Anticommuting sets for an Ising model with transverse fields on some sites on a hexagon

Each site has a spin ½ with Pauli matrices X, Y, Z, and a string is a product of these. Enclose the lowest eigenvalue E₀ of
  (a) H = Z₁Z₂ + Z₁Z₆ + Z₂Z₃ + Z₃Z₄ + Z₄Z₅ + Z₅Z₆ − 3X₁ − 4X₃ − 3X₄
  (b) H = 2Z₁Z₂ + 2Z₁Z₆ + 2Z₂Z₃ + 2Z₃Z₄ + 2Z₄Z₅ + 2Z₅Z₆ − X₄ − 2X₅ − 2X₆
  (c) H = 2Z₁Z₂ + 4Z₁Z₆ + 2Z₂Z₃ + 4Z₃Z₄ + 4Z₄Z₅ + 2Z₅Z₆ − 3X₁ − 2X₃ − 2X₄

Bounds are rounded outwards (lower ones down, upper ones up). Percentages come from the rounded numbers as printed.

(a) Giving each term its own lowest eigenvalue, E₀ ≥ −16. These terms anticommute:
  Z₁Z₂ with X₁
  Z₁Z₆ with X₁
  Z₂Z₃ with X₃
  Z₃Z₄ with X₃, X₄
  Z₄Z₅ with X₄
A sum Σ aP of mutually anticommuting strings squares to Σ a², so it is at least −√(Σ a²). Splitting the terms into such groups,
  −3X₁ + Z₁Z₂ ≥ −√(9 + 1) = −√10
  −4X₃ + Z₂Z₃ ≥ −√(16 + 1) = −√17
  −3X₄ + Z₃Z₄ ≥ −√(9 + 1) = −√10
  Z₄Z₅ + Z₁Z₆ + Z₅Z₆ ≥ −3 (term by term)
and E₀ ≥ −3 − 2√10 − √17 ≥ −13.4477.

Putting a = ⟨P⟩ gives Σ⟨P⟩² ≤ 1 on any such set. These inequalities can be added with weights, even where the sets overlap. The weighted sets
  2 × {Z₁Z₂, X₁}
  3 × {Z₂Z₃, X₃}
  2 × {Z₃Z₄, X₃}
  1 × {Z₃Z₄, X₄}
  3 × {Z₄Z₅, X₄}
  2 × {Z₁Z₆, X₁}
  1 × {Z₅Z₆}
add up to 2⟨Z₁Z₂⟩² + 2⟨Z₁Z₆⟩² + 3⟨Z₂Z₃⟩² + 3⟨Z₃Z₄⟩² + 3⟨Z₄Z₅⟩² + ⟨Z₅Z₆⟩² + 4⟨X₁⟩² + 5⟨X₃⟩² + 4⟨X₄⟩² ≤ 14. By Cauchy–Schwarz, with each squared coupling divided by its coefficient in that sum,
  ⟨H⟩² ≤ 14·(1/2 + 1/2 + 1/3 + 1/3 + 1/3 + 1 + 9/4 + 16/5 + 9/4) = 749/5,
so E₀ ≥ −12.2393.

For an upper bound, take these blocks side by side (unnormalized, with Z = 1 on ↑):
  |↑↑↑⟩ + 2|↓↑↑⟩ on sites 1, 2 and 6, with ⟨X₁⟩ = 4/5, ⟨Z₂⟩ = ⟨Z₆⟩ = 1, ⟨Z₁Z₂⟩ = ⟨Z₁Z₆⟩ = −3/5
  4|↑↑↓⟩ + 3|↑↓↓⟩ + 6|↓↑↓⟩ + 4|↓↓↓⟩ on sites 3, 4 and 5, with ⟨X₃⟩ = ⟨X₄⟩ = 72/77, ⟨Z₃⟩ = ⟨Z₄Z₅⟩ = −27/77, ⟨Z₅⟩ = −1, ⟨Z₃Z₄⟩ = −13/77
A term's mean is the product of its parts' means in the blocks. This gives ⟨H⟩ = −3/5 − 3/5 − 27/77 − 13/77 − 27/77 − 1 − 3·(4/5) − 4·(72/77) − 3·(72/77) = −4626/385 ≤ −12.0155.

Hence −12.2393 ≤ E₀ ≤ −12.0155, a gap of 1.9% of the trial energy's depth below the spectrum's mean (at 0). Numerically (uncertified) E₀ ≈ −12.0447, so the lower bound has 87% of the slack.

(b) Term by term, E₀ ≥ −17. These terms anticommute:
  Z₁Z₆ with X₆
  Z₃Z₄ with X₄
  Z₄Z₅ with X₄, X₅
  Z₅Z₆ with X₅, X₆
Grouping the terms,
  −X₄ + 2Z₃Z₄ ≥ −√(1 + 4) = −√5
  −2X₅ + 2Z₄Z₅ ≥ −√(4 + 4) = −2√2
  −2X₆ + 2Z₁Z₆ ≥ −√(4 + 4) = −2√2
  2Z₁Z₂ + 2Z₂Z₃ + 2Z₅Z₆ ≥ −6 (term by term)
and E₀ ≥ −6 − 4√2 − √5 ≥ −13.8930.

The weighted sets
  5 × {Z₁Z₂}
  5 × {Z₂Z₃}
  6 × {Z₃Z₄, X₄}
  6 × {Z₄Z₅, X₅}
  6 × {Z₁Z₆, X₆}
  3 × {Z₅Z₆, X₅}
  3 × {Z₅Z₆, X₆}
add up to 5⟨Z₁Z₂⟩² + 6⟨Z₁Z₆⟩² + 5⟨Z₂Z₃⟩² + 6⟨Z₃Z₄⟩² + 6⟨Z₄Z₅⟩² + 6⟨Z₅Z₆⟩² + 6⟨X₄⟩² + 9⟨X₅⟩² + 9⟨X₆⟩² ≤ 34. By Cauchy–Schwarz,
  ⟨H⟩² ≤ 34·(4/5 + 4/6 + 4/5 + 4/6 + 4/6 + 4/6 + 1/6 + 4/9 + 4/9) = 8143/45,
so E₀ ≥ −13.4520.

For an upper bound, take these blocks side by side:
  |↑↓⟩ on sites 1 and 2, with ⟨Z₁⟩ = 1, ⟨Z₂⟩ = ⟨Z₁Z₂⟩ = −1
  |↑↑⟩ + 7|↑↓⟩ on sites 3 and 4, with ⟨Z₃⟩ = 1, ⟨X₄⟩ = 7/25, ⟨Z₄⟩ = ⟨Z₃Z₄⟩ = −24/25
  2|↑↑⟩ + 7|↑↓⟩ + |↓↑⟩ + 2|↓↓⟩ on sites 5 and 6, with ⟨X₅⟩ = ⟨X₆⟩ = 16/29, ⟨Z₅⟩ = 24/29, ⟨Z₆⟩ = −24/29, ⟨Z₅Z₆⟩ = −21/29
This gives ⟨H⟩ = 2·(−1) + 2·(−24/29) + 2·(−1) + 2·(−24/25) + 2·(−24/25)·(24/29) + 2·(−21/29) − 7/25 − 2·(16/29) − 2·(16/29) = −9497/725 ≤ −13.0993.

Hence −13.4520 ≤ E₀ ≤ −13.0993, a gap of 2.7% of the trial energy's depth below the spectrum's mean (at 0). Numerically E₀ ≈ −13.1276, so the lower bound has 92% of the slack.

(c) Term by term, E₀ ≥ −25. These terms anticommute:
  Z₁Z₂ with X₁
  Z₁Z₆ with X₁
  Z₂Z₃ with X₃
  Z₃Z₄ with X₃, X₄
  Z₄Z₅ with X₄
Grouping the terms,
  −3X₁ + 4Z₁Z₆ ≥ −√(9 + 16) = −5
  −2X₃ + 4Z₃Z₄ ≥ −√(4 + 16) = −2√5
  −2X₄ + 4Z₄Z₅ ≥ −√(4 + 16) = −2√5
  2Z₁Z₂ + 2Z₂Z₃ + 2Z₅Z₆ ≥ −6 (term by term)
and E₀ ≥ −11 − 4√5 ≥ −19.9443.

The weighted sets
  2 × {Z₁Z₂, X₁}
  2 × {Z₂Z₃, X₃}
  3 × {Z₃Z₄, X₃}
  1 × {Z₃Z₄, X₄}
  4 × {Z₄Z₅, X₄}
  4 × {Z₁Z₆, X₁}
  2 × {Z₅Z₆}
add up to 2⟨Z₁Z₂⟩² + 4⟨Z₁Z₆⟩² + 2⟨Z₂Z₃⟩² + 4⟨Z₃Z₄⟩² + 4⟨Z₄Z₅⟩² + 2⟨Z₅Z₆⟩² + 6⟨X₁⟩² + 5⟨X₃⟩² + 5⟨X₄⟩² ≤ 18. By Cauchy–Schwarz,
  ⟨H⟩² ≤ 18·(4/2 + 16/4 + 4/2 + 16/4 + 16/4 + 4/2 + 9/6 + 4/5 + 4/5) = 1899/5,
so E₀ ≥ −19.4885.

For an upper bound, take these blocks side by side:
  4|↑↓⟩ + |↓↓⟩ on sites 1 and 6, with ⟨X₁⟩ = 8/17, ⟨Z₁⟩ = 15/17, ⟨Z₆⟩ = −1, ⟨Z₁Z₆⟩ = −15/17
  6|↓↑⟩ + |↓↓⟩ on sites 2 and 3, with ⟨Z₂⟩ = −1, ⟨X₃⟩ = 12/37, ⟨Z₃⟩ = 35/37, ⟨Z₂Z₃⟩ = −35/37
  |↑↑⟩ + 7|↓↑⟩ on sites 4 and 5, with ⟨X₄⟩ = 7/25, ⟨Z₄⟩ = ⟨Z₄Z₅⟩ = −24/25, ⟨Z₅⟩ = 1
This gives ⟨H⟩ = 2·(15/17)·(−1) + 4·(−15/17) + 2·(−35/37) + 4·(35/37)·(−24/25) + 4·(−24/25) + 2·(−1) − 3·(8/17) − 2·(12/37) − 2·(7/25) ≤ −19.2788.

Hence −19.4885 ≤ E₀ ≤ −19.2788, a gap of 1.1% of the trial energy's depth below the spectrum's mean (at 0). Numerically E₀ ≈ −19.2932, so the lower bound has 93% of the slack.